Classical Heisenberg spins on the bcc lattice, with J₁, J₃, J₄, J₅ and J₆

The infinite bcc lattice consists of the integer points (x, y, z) with all three coordinates even or all odd, with metric R² = x² + y² + z². Each site has a classical unit vector S in three dimensions, and H = Σ J Sᵢ·Sⱼ, counting each pair once, with couplings labelled by symmetry class.

class | R² | example | pairs per site
1 | 3 | (0,0,0) to (1,1,1) | 4
3 | 8 | (0,0,0) to (2,2,0) | 6
4 | 11 | (0,0,0) to (3,1,1) | 12
5 | 12 | (0,0,0) to (2,2,2) | 4
6 | 16 | (0,0,0) to (4,0,0) | 3

Bound the ground-state energy per site, E₀, for (J₁, J₃, J₄, J₅, J₆) = (−10, −9, 10, 2, 10), (20, −9, −18, −6, 7), (−5, 1, −1, −1, −1) and (10, −4, −6, 10, −7).

The Luttinger–Tisza method relaxes |S| = 1 on every site to ⟨|S|²⟩ = 1 on average. The energy is then a quadratic form in Fourier modes, so E₀ ≥ min λ(k), where λ is Λ = ½ Σ J e^(ik·r), summed over the separations r. Here k·r = ux + vy + wz.
Λ = 4J₁ cos u cos v cos w + 2J₃(cos 2u cos 2v + cos 2u cos 2w + cos 2v cos 2w) + 4J₄(cos 3u cos v cos w + cos u cos 3v cos w + cos u cos v cos 3w) + 4J₅ cos 2u cos 2v cos 2w + J₆(cos 4u + cos 4v + cos 4w)

Symmetric points of the zone give:
k₁ = (0°, 0°, 0°): 4J₁ + 6J₃ + 12J₄ + 4J₅ + 3J₆
k₂ = (180°, 0°, 0°): 6J₃ + 4J₅ + 3J₆ − 4J₁ − 12J₄
k₃ = (90°, 90°, 0°): 4J₅ + 3J₆ − 2J₃
k₄ = (90°, 90°, 90°): 6J₃ − 4J₅ + 3J₆

For (−10, −9, 10, 2, 10), in terms of each class's mean C = ⟨Sᵢ·Sⱼ⟩, the energy per site is E = −40C₁ − 54C₃ + 120C₄ + 8C₅ + 30C₆ ≥ −252. A squared sum of the spins a, b, c, … of a cluster is never negative, and averaging it over the cluster's symmetry images constrains these means. Brackets give the classes of its pairs.
On the tetrahedron a (−2,0,0), b (2,0,0), c (0,−2,2), d (0,2,2) [ac, ad, bc, bd in class 5; ab, cd in 6], ⟨|a + b − c − d|²⟩ = 4 − 8C₅ + 4C₆, so L₁ = 1 − 2C₅ + C₆ ≥ 0.
On the square a (0,−2,0), b (−2,0,0), c (2,0,0), d (0,2,0) [ab, ac, bd, cd in 3; ad, bc in 6], ⟨|a − b − c + d|²⟩ = 4 − 8C₃ + 4C₆, so L₂ = 1 − 2C₃ + C₆ ≥ 0.
On a (1,−1,−1), b (0,2,0), c (2,2,0), d (−1,1,1), e (1,1,1), f (3,1,1), g (0,0,2), k (2,0,2) [bd, be, ce, cf, dg, eg, ek, fk in 1; bc, de, ef, gk in a further class 2, with R² = 4; ae, bg, ck in 3; ab, ac, ag, ak, bf, cd, dk, fg in 4; ad, af, bk, cg in 5; df in 6], ⟨|3a + b + c + d − e + f + g + k|²⟩ = 16 − 2C₃ + 32C₄ + 16C₅ + 2C₆, so L₃ = 8 − C₃ + 16C₄ + 8C₅ + C₆ ≥ 0.
On a (1,−1,−1), b (0,0,0), c (2,0,0), d (0,2,0), e (2,2,0), f (1,−1,1), g (1,1,1), k (0,0,2), l (2,0,2) [ab, ac, bf, bg, cf, cg, dg, eg, fk, fl, gk, gl in 1; af, bc, bd, bk, ce, cl, de, fg, kl in 2; ag, be, bl, cd, ck, dk, el in 3; ad, ae, ak, al, df, ef in 4; dl, ek in 5], ⟨|2a − b − c + d + e + f − g + k + l|²⟩ = 12 − 12C₁ − 8C₃ + 20C₄ + 4C₅, so L₄ = 3 − 3C₁ − 2C₃ + 5C₄ + C₅ ≥ 0. So E + 96 = (400/27)L₁ + (328/27)L₂ + (82/27)L₃ + (40/3)L₄ + (128/27)(1 + C₄) ≥ 0.
In floating point, λ = 64, −96, 56, −32 at the symmetric points. The least found is −96, at k₂.
Collinear spins at azimuth k·r on the site at r, with k = (180°, 0°, 0°), all at polar angle 90° (as whenever none is given), have C = (−1, 1, −1, 1, 1) and E = −96. So E₀ = −96. Relative to the size of the upper bound, the gaps were 163% (bonds) and 0 (squares). The lower bound used only ⟨|S|²⟩ = 1, so it holds for every mode. The uniform mode has eigenvalue 64, so at magnetization M, E ≥ −96 + 160M², and a field h ≥ 320, which adds −hM, saturates the spins.

For (20, −9, −18, −6, 7), E = 80C₁ − 54C₃ − 216C₄ − 24C₅ + 21C₆ ≥ −395.
On the rectangle a (2,0,0), b (0,2,0), c (1,−1,1), d (−1,1,1) [ac, bd in 1; ab, cd in 3; ad, bc in 4], ⟨|b + d − a − c|²⟩ = 4 + 4C₁ − 4C₃ − 4C₄, so L₅ = 1 + C₁ − C₃ − C₄ ≥ 0.
On the tetrahedron a (2,0,0), b (0,2,0), c (−1,−1,1), d (1,1,3) [ab in 3; ac, ad, bc, bd in 4; cd in 5], ⟨|a + b − c − d|²⟩ = 4 + 2C₃ − 8C₄ + 2C₅, so L₆ = 2 + C₃ − 4C₄ + C₅ ≥ 0. So E + 193 = 25L₁ + 80L₅ + 26L₆ + 32(1 − C₄) + 4(1 − C₆) ≥ 0.
Here λ = −193, 79, 15, −9 at the symmetric points. The least found is −193, at k₁.
Collinear spins with k = (0°, 0°, 0°) have C = (1, 1, 1, 1, 1) and E = −193. So E₀ = −193. The gaps were 105% (bonds) and 0 (squares).

For (−5, 1, −1, −1, −1), E = −20C₁ + 6C₃ − 12C₄ − 4C₅ − 3C₆ ≥ −45.
On (0,0,0), (2,2,0), (1,1,1) [ac, bc in 1; ab in 3], ⟨|2c − a − b|²⟩ = 6 − 8C₁ + 2C₃, so L₇ = 3 − 4C₁ + C₃ ≥ 0. So E + 33 = L₆ + 5L₇ + 8(1 − C₄) + 5(1 − C₅) + 3(1 − C₆) ≥ 0.
Here λ = −33, 31, −9, 7 at the symmetric points. The least found is −33, at k₁.
Collinear spins with k = (0°, 0°, 0°) have C = (1, 1, 1, 1, 1) and E = −33. So E₀ = −33. The gaps were 36% (bonds) and 0 (squares).

For (10, −4, −6, 10, −7), E = 40C₁ − 24C₃ − 72C₄ + 40C₅ − 21C₆ ≥ −197.
On the tetrahedron a (1,1,−1), b (0,2,0), c (−1,−1,1), d (2,0,2) [ab in 1; ad, bc, cd in 4; ac, bd in 5], ⟨|b + d − a − c|²⟩ = 4 − 2C₁ − 6C₄ + 4C₅, so L₈ = 2 − C₁ − 3C₄ + 2C₅ ≥ 0.
On a (−1,1,−1), b (0,0,0), c (2,2,0), d (1,−1,1) [ab, bd in 1; bc in 3; ac, cd in 4; ad in 5], ⟨|a + b − c + d|²⟩ = 4 + 4C₁ − 2C₃ − 4C₄ + 2C₅, so L₉ = 2 + 2C₁ − C₃ − 2C₄ + C₅ ≥ 0. So E + 85 = 8L₈ + 24L₉ + 21(1 − C₆) ≥ 0.
Here λ = −37, 27, 27, −85 at the symmetric points. The least found is −85, at k₄.
Coplanar spins with k = (90°, 90°, 90°) have C = (0, 1, 0, −1, 1) and E = −85. So E₀ = −85. The gaps were 132% (bonds) and 0 (squares).